Cutting a C₂₁H₁₅ cation with four hexagons into fragments: lower bounds in the Hubbard model

The neutral parent is C₂₁H₁₅, with the SMILES [CH2]c1cccc2cc3ccc(-c4ccccc4)cc3cc12. Its 21 carbons, numbered in that order, have one π orbital each, and the 24 bonds are 1–2–…–17, 18–19–20–21, 2–21, 6–21, 8–19, 11–18 and 12–17. The Hamiltonian is H = −t Σ hᵢⱼ + U Σ nᵢ↑nᵢ↓, where hᵢⱼ = Σσ (c†ᵢσ cⱼσ + h.c.) hops along a bond. Here t = 1 and U = 6, so energies are in units of t.

We bound E₀, the lowest energy of this finite lattice model with 20 π electrons, using interacting pieces of at most six atoms.

Bounds are rounded outwards (lower ones down, upper ones up, after a tiny safety margin that can shift even round values). Gaps and percentages come from the printed numbers.

From above, the best determinant found, which breaks spin symmetry with |n↑ − n↓| up to 0.89, gives −8.662 and a matrix-product state of bond dimension 300 gives E₀ ≤ −11.449, with a hopping energy of −19.1. For a lower bound, put xᵢ = nᵢ − 1 and qᵢ = xᵢ²/2. Since Σxᵢ = −1, the on-site terms equal 6Σqᵢ − 3, and any multiple μ(Σxᵢ + 1) can be subtracted. If H is cut into pieces, E₀ is at least the sum of their lowest eigenvalues, each taken over all electron numbers N and spins S (Anderson's bound).

Start with the bonds. Each term is shared equally among those of the 24 pieces that contain it. Here μ = −3. Like pieces share a row.

piece | how many | N, S | energy ≥
−h₁₂ + 6q₁ + 2q₂ + 3x₁ + x₂ | 1 | 1, 1/2 | −1.0001
−h₂₃ + 2q₂ + 3q₃ + x₂ + (3/2)x₃ | 12 | 2, 0 | −1.1249
−h₂,₂₁ + 2(q₂ + q₂₁) + x₂ + x₂₁ | 4 | 2, 0 | −1.2361
−h₃₄ + 3(q₃ + q₄) + (3/2)(x₃ + x₄) | 7 | 1, 1/2 or 2, 0 | −1.0001

So E₀ ≥ −1.0001 − 12×1.1249 − 4×1.2361 − 7×1.0001 = −26.4440. The pieces' ground states disagree: ⟨q₂⟩ is 0.122 in {2, 3} but 0.250 in {1, 2} (the symmetry-averaged trial state has 0.093). Moving a little of a term to the piece where it contributes the higher energy raises the sum.

The next table tunes the shares, then adds a free-electron piece that spans the whole graph (its minimum is −Σ|one-electron levels|), and then lets overlapping pieces trade terms Sᵢ·Sⱼ, xᵢxⱼ and longer hops that cancel in the sum. Each entry has its own tuned μ. A piece that lies inside a larger one is dropped. A linking piece is a bond that those rings miss, with its neighbours if that makes at most six.

pieces | how many | atoms in each | equal | tuned | free piece | trades | gap/hopping energy | seconds
bonds | 24 | 2 | −26.45 | −26.28 | −22.30 | −22.30 | 57% | 4.6
stars (an atom and its neighbours) | 20 | 3–4 | −16.27 | −14.59 | −14.59 | −14.47 | 16% | 8.7
connected triples | 34 | 3 | −18.01 | −16.71 | −16.71 | −16.58 | 27% | 11
hexagons with linking pieces | 6 | 4–6 | −14.27 | −13.57 | −13.57 | −13.43 | 10% | 29
connected sets of four | 54 | 4 | −17.42 | −14.14 | −14.14 | −13.85 | 13% | 110
bonds with all their neighbours | 23 | 4–6 | −15.68 | −13.57 | −13.57 | −13.31 | 9.7% | 96

For the bonds with all their neighbours, the three steps remove 50%, 0% and 6% of the equal shares' gap.

Here is a whole certificate on the hexagons with linking pieces, with the shares from the column “tuned” rounded. Here μ = −1.7, which leaves a constant of −1.3. A piece's slack is its mean in the trial state less its bound.

piece | copies | N, S | energy ≥ | slack
−h₁₂ − 0.5h₂₃ − 0.7h₂,₂₁ + 6q₁ + 4.5q₂ + 0.7q₃ + 0.9q₂₁ + 1.7x₁ + 1.1x₂ + 0.3(x₃ + x₂₁) | 1 | 3, 1/2 | −1.204 | 0.243
−0.5(h₂₃ + h₆,₂₁) − 0.3h₂,₂₁ − (h₃₄ + h₄₅ + h₅₆) + 1.5q₂ + 5.3q₃ + 6(q₄ + q₅) + 3q₆ + 1.9q₂₁ + 0.6x₂ + 1.4x₃ + 1.7(x₄ + x₅) + x₆ + 0.5x₂₁ | 1 | 5, 1/2 | −2.155 | 0.367
−(h₆₇ + h₇₈ + h₁₉,₂₀ + h₂₀,₂₁) − 0.5h₆,₂₁ − 0.4h₈,₁₉ + 3q₆ + 6(q₇ + q₂₀) + 2.8q₈ + 2.7q₁₉ + 3.2q₂₁ + 0.7x₆ + 1.7(x₇ + x₂₀) + 0.8(x₈ + x₁₉) + 0.9x₂₁ | 1 | 5, 1/2 | −2.760 | 0.666
−(h₈₉ + h₉,₁₀ + h₁₈,₁₉) − 0.6(h₈,₁₉ + h₁₁,₁₈) − 0.5h₁₀,₁₁ + 3.2q₈ + 6q₉ + 5q₁₀ + 1.9q₁₁ + 5.4q₁₈ + 3.3q₁₉ + 0.9(x₈ + x₁₉) + 1.7x₉ + 1.4x₁₀ + 0.7x₁₁ + 1.5x₁₈ | 1 | 5, 1/2 | −2.463 | 0.495
−0.5h₁₀,₁₁ − h₁₁,₁₂ − 0.4(h₁₁,₁₈ + h₁₂,₁₃ + h₁₂,₁₇) + q₁₀ + 4.1(q₁₁ + q₁₂) + 0.8(q₁₃ + q₁₇) + 0.6q₁₈ + 0.3(x₁₀ + x₁₃ + x₁₇) + x₁₁ + 0.9x₁₂ + 0.2x₁₈ | 1 | 4, 0 | −1.415 | 0.380
−0.6(h₁₂,₁₃ + h₁₂,₁₇) − (h₁₃,₁₄ + h₁₄,₁₅ + h₁₅,₁₆ + h₁₆,₁₇) + 1.9q₁₂ + 5.2(q₁₃ + q₁₇) + 6(q₁₄ + q₁₅ + q₁₆) + 0.8x₁₂ + 1.4(x₁₃ + x₁₇) + 1.7(x₁₄ + x₁₅ + x₁₆) | 1 | 5, 1/2 | −2.400 | 0.094

So E₀ ≥ −1.3 − 1.204 − 2.155 − 2.760 − 2.463 − 1.415 − 2.400 = −13.697. The slacks add up to 2.245, which is this certificate's gap up to rounding, and 30% of that lies in the piece on {6, 7, 8, 19, 20, 21}. The best entry in the table of all the cuts gives −13.31 ≤ E₀ ≤ −11.449.